An expectation value from energy bounds for a well between two plateaus

(a) A particle on the line has H = −d²/dx² + V with V = 2 tanh³x + 60 tanh²x (ħ²/2m = 1). E₀ is its lowest energy. Enclose ⟨tanh²x⟩₀, the average in the eigenstate of energy E₀.
(b) As in (a), with V = 4 tanh³x + 60 tanh²x.
(c) As in (a), with V = 9 tanh³x + 60 tanh²x.

Bounds are rounded outwards (lower ones down, upper ones up). Gaps and percentages come from the rounded numbers as printed.

(a) Put t = tanh x ∈ (−1, 1), so that t′ = 1 − t² and V = 2t³ + 60t², which tends to 58 on the left and 62 on the right.

If H + λO ≥ e, then E₀ + λ⟨O⟩₀ ≥ e. With an upper bound on E₀, each sign of λ bounds ⟨O⟩₀ from one side. Here O = t². Take ψ = (1 + t/2)φ with φ = e^(−x/2) sech⁷x, so that ψ′/φ = −4t² − 29t/4. Averaging over the normalized φ², (n + 14)⟨tⁿ⁺¹⟩ = n⟨tⁿ⁻¹⟩ − ⟨tⁿ⟩, so ⟨t⟩ = −1/14, ⟨t²⟩ = 1/14, ⟨t³⟩ = −3/224, ⟨t⁴⟩ = 3/224 and ⟨t⁵⟩ = −5/1344. Then
  norm = ⟨t²/4 + t + 1⟩ = 1/56 − 1/14 + 1 = 53/56
  kinetic = ⟨16t⁴ + 58t³ + 841t²/16⟩ = 3/14 − 87/112 + 841/224 = 715/224
  potential = ⟨t⁵/2 + 17t⁴ + 62t³ + 60t²⟩ = −5/2688 + 51/224 − 93/112 + 30/7 = 9895/2688
and E₀ ≤ (715/224 + 9895/2688)/(53/56) = 18475/2544 < 7.263. That decimal is used below.

For real W(x), integrating ‖ψ′ + Wψ‖² by parts gives H = A†A + U, with A = d/dx + W and U = V + W′ − W². As A†A ≥ 0, H ≥ inf U, and a number lies under U if the difference can be written with no negative term.

With λ = 5, V becomes 2t³ + 65t². For W = 188t/25 − 3t³/25,
  W′ = 9t⁴/25 − 197t²/25 + 188/25 and W² = 9t⁶/625 − 1128t⁴/625 + 35344t²/625
  U = −9t⁶/625 + 1353t⁴/625 + 2t³ + 356t²/625 + 188/25
  U − 188/25 = −9t⁶/625 + 1353t⁴/625 + 2t³ + 356t²/625 = (625/356)t²(t + 356/625)² + (9/625)t⁴(t + 1)(1 − t) + 87839t⁴/222500 ≥ 0
so H + 5O ≥ 188/25 = 7.52. Hence ⟨O⟩₀ ≥ (188/25 − 7.263)/5 = 257/5000 = 0.0514.

With λ = −5, V becomes 2t³ + 55t². For W = 55t/8 − t³/8,
  W′ = 3t⁴/8 − 29t²/4 + 55/8 and W² = t⁶/64 − 55t⁴/32 + 3025t²/64
  U = −t⁶/64 + 67t⁴/32 + 2t³ + 31t²/64 + 55/8
  U − 55/8 = −t⁶/64 + 67t⁴/32 + 2t³ + 31t²/64 = (64/31)t²(t + 31/64)² + (1/64)t⁴(t + 1)(1 − t) + 27t⁴/1984 ≥ 0
so H − 5O ≥ 55/8 = 6.875. Hence ⟨O⟩₀ ≤ (55/8 − 7.263)/(−5) = 97/1250 = 0.0776.

So 0.0514 ≤ ⟨tanh²x⟩₀ ≤ 0.0776, a gap of 32% of the observable's standard deviation (0.0830). Numerically (uncertified) ⟨tanh²x⟩₀ ≈ 0.06444. On the same scale the lower bound misses it by 16%, and the upper by 16%.

(b) Put t = tanh x ∈ (−1, 1), so that t′ = 1 − t² and V = 4t³ + 60t², which tends to 56 on the left and 64 on the right.

Take ψ = (1 + t/2)φ with φ = e^(−x/2) sech⁷x, so that ψ′/φ = −4t² − 29t/4. Averaging over the normalized φ², (n + 14)⟨tⁿ⁺¹⟩ = n⟨tⁿ⁻¹⟩ − ⟨tⁿ⟩, so ⟨t⟩ = −1/14, ⟨t²⟩ = 1/14, ⟨t³⟩ = −3/224, ⟨t⁴⟩ = 3/224 and ⟨t⁵⟩ = −5/1344. Then
  norm = ⟨t²/4 + t + 1⟩ = 1/56 − 1/14 + 1 = 53/56
  kinetic = ⟨16t⁴ + 58t³ + 841t²/16⟩ = 3/14 − 87/112 + 841/224 = 715/224
  potential = ⟨t⁵ + 19t⁴ + 64t³ + 60t²⟩ = −5/1344 + 57/224 − 6/7 + 30/7 = 4945/1344
and E₀ ≤ (715/224 + 4945/1344)/(53/56) = 9235/1272 < 7.261. That decimal is used below.

With λ = 5, V becomes 4t³ + 65t². For W = 112t/15 − 4t³/15,
  W′ = 4t⁴/5 − 124t²/15 + 112/15 and W² = 16t⁶/225 − 896t⁴/225 + 12544t²/225
  U = −16t⁶/225 + 1076t⁴/225 + 4t³ + 221t²/225 + 112/15
  U − 112/15 = −16t⁶/225 + 1076t⁴/225 + 4t³ + 221t²/225 = (900/221)t²(t + 221/450)² + (16/225)t⁴(t + 1)(1 − t) + 6352t⁴/9945 ≥ 0
so H + 5O ≥ 112/15 > 7.4666. Hence ⟨O⟩₀ ≥ (112/15 − 7.261)/5 = 617/15000 > 0.0411.

With λ = −5, V becomes 4t³ + 55t². For W = 34t/5 − t³/5,
  W′ = 3t⁴/5 − 37t²/5 + 34/5 and W² = t⁶/25 − 68t⁴/25 + 1156t²/25
  U = −t⁶/25 + 83t⁴/25 + 4t³ + 34t²/25 + 34/5
  U − 34/5 = −t⁶/25 + 83t⁴/25 + 4t³ + 34t²/25 = (50/17)t²(t + 17/25)² + (1/25)t⁴(t + 1)(1 − t) + 144t⁴/425 ≥ 0
so H − 5O ≥ 34/5 = 6.8. Hence ⟨O⟩₀ ≤ (34/5 − 7.261)/(−5) = 461/5000 = 0.0922.

So 0.0411 ≤ ⟨tanh²x⟩₀ ≤ 0.0922, a gap of 61% of the observable's standard deviation (0.0831). Numerically (uncertified) ⟨tanh²x⟩₀ ≈ 0.06451. On the same scale the lower bound misses it by 28%, and the upper by 33%.

(c) Put t = tanh x ∈ (−1, 1), so that t′ = 1 − t² and V = 9t³ + 60t², which tends to 51 on the left and 69 on the right.

Take ψ = (1 + 3t/8)φ with φ = e^(−x/2) (sech x)^(57/8), so that ψ′/φ = −195t²/64 − 117t/16 − 1/8. Averaging over the normalized φ², (n + 57/4)⟨tⁿ⁺¹⟩ = n⟨tⁿ⁻¹⟩ − ⟨tⁿ⟩, so ⟨t⟩ = −4/57, ⟨t²⟩ = 4/57, ⟨t³⟩ = −16/1235, ⟨t⁴⟩ = 16/1235 and ⟨t⁵⟩ = −64/18031. Then
  norm = ⟨9t²/64 + 3t/4 + 1⟩ = 3/304 − 1/19 + 1 = 291/304
  kinetic = ⟨38025t⁴/4096 + 22815t³/512 + 3471t²/64 + 117t/64 + 1/64⟩ = 585/4864 − 351/608 + 1157/304 − 39/304 + 1/64 = 15741/4864
  potential = ⟨81t⁵/64 + 243t⁴/16 + 54t³ + 60t²⟩ = −81/18031 + 243/1235 − 864/1235 + 80/19 = 333862/90155
and E₀ ≤ (15741/4864 + 333862/90155)/(291/304) < 7.250. That decimal is used below.

With λ = 5, V becomes 9t³ + 65t². For W = 22t/3 − 2t³/3,
  W′ = 2t⁴ − 28t²/3 + 22/3 and W² = 4t⁶/9 − 88t⁴/9 + 484t²/9
  U = −4t⁶/9 + 106t⁴/9 + 9t³ + 17t²/9 + 22/3
  U − 22/3 = −4t⁶/9 + 106t⁴/9 + 9t³ + 17t²/9 = (729/68)t²(t + 34/81)² + (4/9)t⁴(t + 1)(1 − t) + 125t⁴/204 ≥ 0
so H + 5O ≥ 22/3 > 7.3333. Hence ⟨O⟩₀ ≥ (22/3 − 7.25)/5 = 1/60 > 0.0166.

With λ = −5, V becomes 9t³ + 55t². For W = 20t/3 − 2t³/3,
  W′ = 2t⁴ − 26t²/3 + 20/3 and W² = 4t⁶/9 − 80t⁴/9 + 400t²/9
  U = −4t⁶/9 + 98t⁴/9 + 9t³ + 17t²/9 + 20/3
  U − 20/3 = −4t⁶/9 + 98t⁴/9 + 9t³ + 17t²/9 = t²(t + 1/2)²[(t + 1)(8/9 − 4t/9) + 4/3] + (25/3)t²(t + 2/5)² ≥ 0
so H − 5O ≥ 20/3 > 6.6666. Hence ⟨O⟩₀ ≤ (20/3 − 7.25)/(−5) = 7/60 < 0.1167.

So 0.0166 ≤ ⟨tanh²x⟩₀ ≤ 0.1167, a gap of 120% of the observable's standard deviation (0.0837). Numerically (uncertified) ⟨tanh²x⟩₀ ≈ 0.06488. On the same scale the lower bound misses it by 58%, and the upper by 62%.